Proving Temple's hypothesis for ¹A′, ³A′ and ³A″ in BeHeH⁵⁺ (isosceles triangle with apex angle 120°, R = 1 bohr)

Two electrons move in the continuum around fixed nuclei: He and H are each a distance R from Be, at an angle of 120°, where R = 1. In atomic units Ĥ = h₁ + h₂ + 1/r₁₂, with h = −∇²/2 − 2/r_He − 4/r_Be − 1/r_H. Energies omit the nuclear repulsion, 4/1 + 8/1 + 2/1.732 ≈ 13.155. The point group is Cs, with He at (0.80, 0, 0), Be at (−0.19, −0.16, 0) and H at (−0.82, 0.62, 0). In each of the sectors ¹A′ (totally symmetric), ³A′ and ³A″ (transforming like z), the levels are E₀ ≤ E₁ ≤ …, with each multiplet counted once. How much repulsion must a bound on E₁ keep for Temple's inequality to bound E₀?

Bounds are rounded outwards (lower ones and ρ down, upper ones up). Gaps and widths come from the printed numbers, and the gaps are rounded up.

For a normalized ψ of K symmetrized correlated Gaussians, λ = ⟨Ĥ⟩ is an upper bound and r = (Ĥ − λ)ψ is the residual. If λ < ρ ≤ E₁, then (Ĥ − E₀)(Ĥ − ρ) ≥ 0, which gives Temple's E₀ ≥ λ − ‖r‖²/(ρ − λ). Even with half its kinetic energy, h is certified to stay above −21. So with T the electrons' kinetic energy and any s > 0, Ĥ + c ≥ (T + s)/2 for c = 42 + s/2. Dividing the product by Ĥ + c discounts the residual's short wavelengths, and gives the weighted bound E₀ ≥ λ − μ(ρ + c)/(ρ − λ) for a certified μ ≥ 2⟨r|(T + s)⁻¹|r⟩. Both norms are rounded up far enough to cover the rounding of λ.

The states of h below −1.9 are counted by the eigenvalues above 1 of its Birman–Schwinger kernel. Expanding that in 1518 Sturmians, with a bound on the rest, shows that eigenvalue number 15 is at most 0.941, so there are only 14: 10×a′ + 4×a″. Gaussian orbitals |i⟩ approximate those, and 8×a′ + 3×a″ more, marked °, allow for correlation. Bounds on their residuals prove h ≥ Σ eᵢ|i⟩⟨i| − 1.9(1 − P), where P projects on all 25. These are the main ones used below, with their radius about the centre of charge, their mean inverse distance from each kind of centre (which shows where they sit) and their e:

orbital | √⟨r²⟩ | ⟨1/r_He⟩ | ⟨1/r_Be⟩ | ⟨1/r_H⟩ | e
1a′ | 0.487 | 1.05 | 3.96 | 1.00 | −11.038
2a′ | 0.949 | 2.29 | 1.25 | 0.66 | −6.030
3a′ | 1.10 | 0.76 | 1.24 | 1.51 | −4.780
1a″ | 1.10 | 0.88 | 1.19 | 0.78 | −4.349
4a′ | 1.3 | 0.72 | 1.18 | 0.80 | −3.988
5a′ | 1.5 | 0.97 | 0.85 | 0.74 | −2.975
2a″ | 1.7 | 0.75 | 0.71 | 0.64 | −2.641
7a′ | 2.1 | 0.80 | 0.66 | 0.47 | −2.579
3a″ | 1.8 | 0.59 | 0.67 | 0.61 | −2.433
9a′ | 2.3 | 0.48 | 0.63 | 0.64 | −2.289
4a″ | 2.4 | 0.50 | 0.61 | 0.48 | −2.185
5a″° | 1.5 | 1.13 | 1.10 | 0.75 | −0.947
13a′° | 1.5 | 0.94 | 1.48 | 0.80 | −0.795
15a′° | 1.6 | 1.54 | 1.33 | 0.73 | −0.734
7a″° | 1.5 | 0.81 | 1.82 | 0.76 | −0.483
16a′° | 1.2 | 1.00 | 1.74 | 1.40 | −0.381
18a′° | 1.1 | 1.63 | 3.08 | 0.91 | 0.179

Without repulsion a configuration has its bare energy, the sum of its e. A state with an electron outside P is only known to lie above −11.038 − 1.9 = −12.938, a ceiling on every bound from these orbitals. Bazley's projection restores part of the repulsion: by Cauchy–Schwarz, 1/r₁₂ is at least the operator that is (Q r₁₂ Q)⁻¹ on a set Q of configurations and 0 elsewhere, so that replacement lowers every level. A bound is set either by an eigenvalue of the matrix inside Q or by something left outside. Q starts from the lowest two configurations. Each later step adds the lowest one outside if that holds the bound down, and otherwise the one that gains most at that step. The first few give a certificate: with their bare energies D on a diagonal and a rounded matrix M ≥ Q r₁₂ Q, completing squares in D + M⁻¹ − x leaves as many negative ones as there are eigenvalues below x. That is done with the exact M⁻¹ and shown rounded, without terms under 0.0005, and rounding M and x can leave it a little below the table's row for the same configurations. The conclusions use each table's last row, and not these short certificates. Each table also shows how far below λ the two bounds on E₀ fall with that ρ, rounded up.

¹A′ has 18·19/2 (a′⊗a′) + 7·8/2 (a″⊗a″) = 199 configurations. With K = 256 (30 s), λ = −19.7567246, ‖r‖² = 0.966, s = 10, c = 47 and μ = 3.30×10⁻⁶.

added to Q | its bare energy | ρ set by | ρ | ρ − λ | Temple gap | weighted gap
nothing |  | 1a′ 2a′ | −17.068 | 2.6887246 | 0.360 | 0.0000368
(1a′)² | −11.038 − 11.038 = −22.076 | 1a′ 2a′ | −17.068 | 2.6887246 | 0.360 | 0.0000368
1a′ 2a′ | −11.038 − 6.030 = −17.068 | Q's matrix | −16.063 | 3.6937246 | 0.262 | 0.0000277
1a′ 7a′ | −11.038 − 2.579 = −13.617 | Q's matrix | −16.038 | 3.7187246 | 0.260 | 0.0000275
1a′ 15a′° | −11.038 − 0.734 = −11.772 | Q's matrix | −16.013 | 3.7437246 | 0.259 | 0.0000274
1a′ 13a′° | −11.038 − 0.795 = −11.833 | Q's matrix | −16.000 | 3.7567246 | 0.258 | 0.0000273
1a′ 18a′° | −11.038 + 0.179 = −10.859 | Q's matrix | −15.987 | 3.7697246 | 0.257 | 0.0000272
all 199 |  | Q's matrix | −15.901 | 3.8557246 | 0.251 | 0.0000267

Dropping the repulsion already gives ρ > λ. For the first three, with x = −16.04:

rows of M | rows of M⁻¹, to four decimals | diagonal of D + M⁻¹ − x
0.554  −0.110  −0.035 | 1.8505  0.2109  0.0559 | −4.1855
−0.110  1.027  −0.234 | 0.2109  1.0239  0.1210 | −0.0041
−0.035  −0.234  2.041 | 0.0559  0.1210  0.5048 | 2.9278

The quadratic form is about −4.186(v₁ − 0.050v₂ − 0.013v₃)² + 2.929(v₃ + 0.042v₂)² + 0.0013v₂². Outside Q nothing is below 1a′ 3a′ at −15.818, so E₁ ≥ −16.04, against the table's −16.038.

³A′ has 18·17/2 (a′⊗a′) + 7·6/2 (a″⊗a″) = 174 configurations. With K = 256 (29 s), λ = −16.071331, ‖r‖² = 1.11, s = 10, c = 47 and μ = 1.51×10⁻⁵.

added to Q | its bare energy | ρ set by | ρ | ρ − λ | Temple gap | weighted gap
nothing |  | 1a′ 3a′ | −15.818 | 0.253331 | 4.39 | 0.001859
1a′ 2a′ | −11.038 − 6.030 = −17.068 | 1a′ 3a′ | −15.818 | 0.253331 | 4.39 | 0.001859
1a′ 3a′ | −11.038 − 4.780 = −15.818 | 1a′ 4a′ | −15.026 | 1.045331 | 1.07 | 0.000462
1a′ 4a′ | −11.038 − 3.988 = −15.026 | Q's matrix | −14.945 | 1.126331 | 0.986 | 0.000430
1a′ 9a′ | −11.038 − 2.289 = −13.327 | Q's matrix | −14.926 | 1.145331 | 0.970 | 0.000423
1a′ 16a′° | −11.038 − 0.381 = −11.419 | Q's matrix | −14.917 | 1.154331 | 0.962 | 0.000420
3a′ 4a′ | −4.780 − 3.988 = −8.768 | Q's matrix | −14.910 | 1.161331 | 0.956 | 0.000418
all 174 |  | Q's matrix | −14.848 | 1.223331 | 0.908 | 0.000397

Dropping the repulsion already gives ρ > λ. For the first three, with x = −14.946:

rows of M | rows of M⁻¹, to four decimals | diagonal of D + M⁻¹ − x
1.125  −0.014  0.045 | 0.8903  0.0095  −0.0315 | −1.2317
−0.014  1.145  −0.051 | 0.0095  0.8750  0.0351 | 0.0030
0.045  −0.051  1.258 | −0.0315  0.0351  0.7975 | 0.7175

The quadratic form is about −1.232(v₁ − 0.008v₂ + 0.026v₃)² + 0.718(v₃ + 0.049v₂)² + 0.0014v₂². Outside Q nothing is below 1a′ 5a′ at −14.013, so E₁ ≥ −14.946, against the table's −14.945.

³A″ has 18·7 (a′⊗a″) = 126 configurations. With K = 256 (50 s), λ = −14.390069, ‖r‖² = 1.40, s = 10, c = 47 and μ = 2.61×10⁻⁵.

added to Q | its bare energy | ρ set by | ρ | ρ − λ | Temple gap | weighted gap
nothing |  | 1a′ 2a″ | −13.679 | 0.711069 | 1.97 | 0.001224
1a′ 1a″ | −11.038 − 4.349 = −15.387 | 1a′ 2a″ | −13.679 | 0.711069 | 1.97 | 0.001224
1a′ 2a″ | −11.038 − 2.641 = −13.679 | 1a′ 3a″ | −13.471 | 0.919069 | 1.53 | 0.000953
1a′ 3a″ | −11.038 − 2.433 = −13.471 | 1a′ 4a″ | −13.223 | 1.167069 | 1.20 | 0.000756
1a′ 4a″ | −11.038 − 2.185 = −13.223 | Q's matrix | −13.078 | 1.312069 | 1.07 | 0.000675
1a′ 5a″° | −11.038 − 0.947 = −11.985 | Q's matrix | −13.043 | 1.347069 | 1.04 | 0.000658
1a′ 7a″° | −11.038 − 0.483 = −11.521 | Q's matrix | −13.042 | 1.348069 | 1.04 | 0.000658
all 126 |  | Q's matrix | −13.034 | 1.356069 | 1.04 | 0.000654

Dropping the repulsion already gives ρ > λ. For the first three, with x = −13.079:

rows of M | rows of M⁻¹, to four decimals | diagonal of D + M⁻¹ − x
1.138  −0.077  −0.097 | 0.8856  0.0406  0.0478 | −1.4224
−0.077  1.672  0.005 | 0.0406  0.6000  0.0005 | 0.0000
−0.097  0.005  1.793 | 0.0478  0.0005  0.5603 | 0.1683

The quadratic form is about −1.422(v₁ − 0.029v₂ − 0.034v₃)² + 0.170(v₃ + 0.011v₂)² + 0.0011v₂². Outside Q nothing is below 1a′ 4a″ at −13.223, so E₁ ≥ −13.223.

Below, E₀ is enclosed by λ and the smallest gap. Separate Ritz calculations bound E₁ from above. The width of E₀'s enclosure is given relative to the ionization energy (the ion's ground energy, from a separate trial function, less this level's upper bound: −11.036 + 19.756 = 8.720 for ¹A′, −11.036 + 16.071 = 5.035 for ³A′, −11.036 + 14.390 = 3.354 for ³A″).

sector | leading configurations of E₀ → E₁ (uncertified) | E₀ | width | E₁ | E₁ − E₀
¹A′ | (1a′)² (98%) → 1a′ 2a′ (97%) | [−19.7567513, −19.7567246] | 0.00031% | [−15.901, −15.841] | [3.855, 3.916]
³A′ | 1a′ 2a′ (over 99%) → 1a′ 3a′ (98%) | [−16.071728, −16.071331] | 0.0079% | [−14.848, −14.827] | [1.223, 1.245]
³A″ | 1a′ 1a″ (98%) → 1a′ 2a″ (99%) | [−14.390723, −14.390069] | 0.019% | [−13.034, −12.992] | [1.356, 1.399]

The second Ritz value of ψ's Gaussians, −15.834 in ¹A′, −14.781 in ³A′ and −12.981 in ³A″, is above E₁ and would be a false ρ. The lowest triplet is ³A′, as the same methods give ³A″ ≥ −14.390723.